Masses 1, 4, 4 and 4 with charges 2, 1, 2 and 3 in a 2D trap, at coupling 0.2

In the 2D continuum (ħ = 1), with no exchange symmetry imposed,
H = p₁²/2 + p₂²/8 + p₃²/8 + p₄²/8 + r₁² + r₂²/2 + r₃² + 3r₄²/2 + 0.4/r₁₂ + 0.8/r₁₃ + 1.2/r₁₄ + 0.4/r₂₃ + 0.6/r₂₄ + 1.2/r₃₄.
Bound the lowest energy E.

Final and intermediate bounds are rounded outwards (lower ones down, upper ones up), with their coefficients rounded in the safe direction. Gaps come from the printed bounds.

1. No repulsion. Dropping the positive repulsion leaves independent oscillators, so E ≥ (√2 + 1/2 + √2/2 + √3/2) ≥ 3.487.

2. Tangents. By convexity in r², g/r ≥ 3g/(2d) − gr²/(2d³):
d = 1.4: 0.4/r₁₂ ≥ 0.4285 − 0.146r₁₂²/2
d = 1.4: 0.8/r₁₃ ≥ 0.8571 − 0.292r₁₃²/2
d = 1.3: 1.2/r₁₄ ≥ 1.3846 − 0.547r₁₄²/2
d = 1.3: 0.4/r₂₃ ≥ 0.4615 − 0.183r₂₃²/2
d = 1.3: 0.6/r₂₄ ≥ 0.6923 − 0.274r₂₄²/2
d = 1.2: 1.2/r₃₄ ≥ 1.5 − 0.695r₃₄²/2
The potential is then at least 5.324 + Σ Kᵢⱼrᵢ·rⱼ/2, with K = [1.015, 0.146, 0.292, 0.547; 0.146, 0.397, 0.183, 0.274; 0.292, 0.183, 0.83, 0.695; 0.547, 0.274, 0.695, 1.484].

3. A sum of squares. For symmetric B and the mass matrix M, Σ ‖(∇ⱼ + (Br)ⱼ)ψ‖²/(2mⱼ) ≥ 0 says that the kinetic energy plus r·BM⁻¹Br/2 is at least Σ Bᵢᵢ/mᵢ. B = [0.98, 0.09, 0.17, 0.33; 0.09, 1.19, 0.18, 0.25; 0.17, 0.18, 1.65, 0.65; 0.33, 0.25, 0.65, 2.23] leaves
K − BM⁻¹B = [0.018125, 0.00275, −0.0024, 0.006375; 0.00275, 0.01115, −0.000725, 0.0013; −0.0024, −0.000725, 0.00675, −0.00285; 0.006375, 0.0013, −0.00285, 0.010625],
which is diagonally dominant, hence nonnegative. Dropping it, E ≥ 5.324 + (0.98 + 1.19/4 + 1.65/4 + 2.23/4) ≥ 7.571.

4. A Gaussian trial state. In exp(−r·Cr/20), ⟨pᵢ²⟩ = Cᵢᵢ/10, and each Cartesian component has the covariance 5C⁻¹. A component of rᵢⱼ has the variance σ² = 5(C⁻¹ᵢᵢ + C⁻¹ⱼⱼ − 2C⁻¹ᵢⱼ), and ⟨1/rᵢⱼ⟩ = √(π/2)/σ. Take C = [9, 1, 3, 4; 1, 9, 2, 3; 3, 2, 14, 7; 4, 3, 7, 20], whose leading minors are 9, 80, 1015, 15597, with C⁻¹ = [1957, −62, −266, −289; −62, 1843, −143, −214; −266, −143, 1399, −415; −289, −214, −415, 1015]/15597.
Kinetic energy: 0.05(9 + 9/4 + 14/4 + 20/4) = 0.9875
Trap: 5(2·1957 + 1843 + 2·1399 + 3·1015)/15597 ≤ 3.7187
Repulsion: √(1559.7π)·(0.4/√3924 + 0.8/√3888 + 1.2/√3550 + 0.4/√3528 + 0.6/√3286 + 1.2/√3244) ≤ 5.4338
So E ≤ 0.9875 + 3.7187 + 5.4338 = 10.14.

Result: 7.571 ≤ E ≤ 10.14. The gap is 38.6% of the trial energy's rise above step 1, 6.653.

Second case. With no exchange symmetry imposed,
H = p₁²/2 + p₂²/8 + p₃²/8 + p₄²/8 + r₁² + r₂²/2 + r₃² + 3r₄²/2 + 1/r₁₂ + 2/r₁₃ + 3/r₁₄ + 1/r₂₃ + 1.5/r₂₄ + 3/r₃₄.

1. No repulsion. Dropping the positive repulsion leaves independent oscillators, so E ≥ (√2 + 1/2 + √2/2 + √3/2) ≥ 3.48.

2. Tangents. By convexity in r², g/r ≥ 3g/(2d) − gr²/(2d³):
d = 1.7: 1/r₁₂ ≥ 0.882 − 0.204r₁₂²/2
d = 1.7: 2/r₁₃ ≥ 1.764 − 0.408r₁₃²/2
d = 1.7: 3/r₁₄ ≥ 2.647 − 0.611r₁₄²/2
d = 1.6: 1/r₂₃ ≥ 0.937 − 0.245r₂₃²/2
d = 1.6: 1.5/r₂₄ ≥ 1.406 − 0.367r₂₄²/2
d = 1.6: 3/r₃₄ ≥ 2.812 − 0.733r₃₄²/2
The potential is then at least 10.448 + Σ Kᵢⱼrᵢ·rⱼ/2, with K = [0.777, 0.204, 0.408, 0.611; 0.204, 0.184, 0.245, 0.367; 0.408, 0.245, 0.614, 0.733; 0.611, 0.367, 0.733, 1.289].

3. A sum of squares. B = [0.83, 0.14, 0.28, 0.41; 0.14, 0.6, 0.29, 0.4; 0.28, 0.29, 1.2, 0.75; 0.41, 0.4, 0.75, 1.92] leaves
K − BM⁻¹B = [0.021575, 0.0055, 0.004575, 0.0074; 0.0055, 0.013375, 0.0003, 0.003225; 0.004575, 0.0003, 0.01395, 0.0042; 0.0074, 0.003225, 0.0042, 0.018675],
which is diagonally dominant, hence nonnegative. Dropping it, E ≥ 10.448 + (0.83 + 0.6/4 + 1.2/4 + 1.92/4) ≥ 12.20.

4. A Gaussian trial state. Take C = [7, 2, 3, 5; 2, 6, 3, 4; 3, 3, 11, 8; 5, 4, 8, 17], whose leading minors are 7, 38, 337, 3224, with C⁻¹ = [601, −89, −40, −137; −89, 673, −96, −87; −40, −96, 464, −184; −137, −87, −184, 337]/3224.
Kinetic energy: 0.05(7 + 6/4 + 11/4 + 17/4) = 0.775
Trap: 5(2·601 + 673 + 2·464 + 3·337)/3224 ≤ 5.916
Repulsion: √(322.4π)·(1/√1452 + 2/√1145 + 3/√1212 + 1/√1329 + 1.5/√1184 + 3/√1169) ≤ 10.512
So E ≤ 0.775 + 5.916 + 10.512 ≤ 17.21.

Result: 12.20 ≤ E ≤ 17.21. The gap is 36.5% of the trial energy's rise above step 1, 13.73.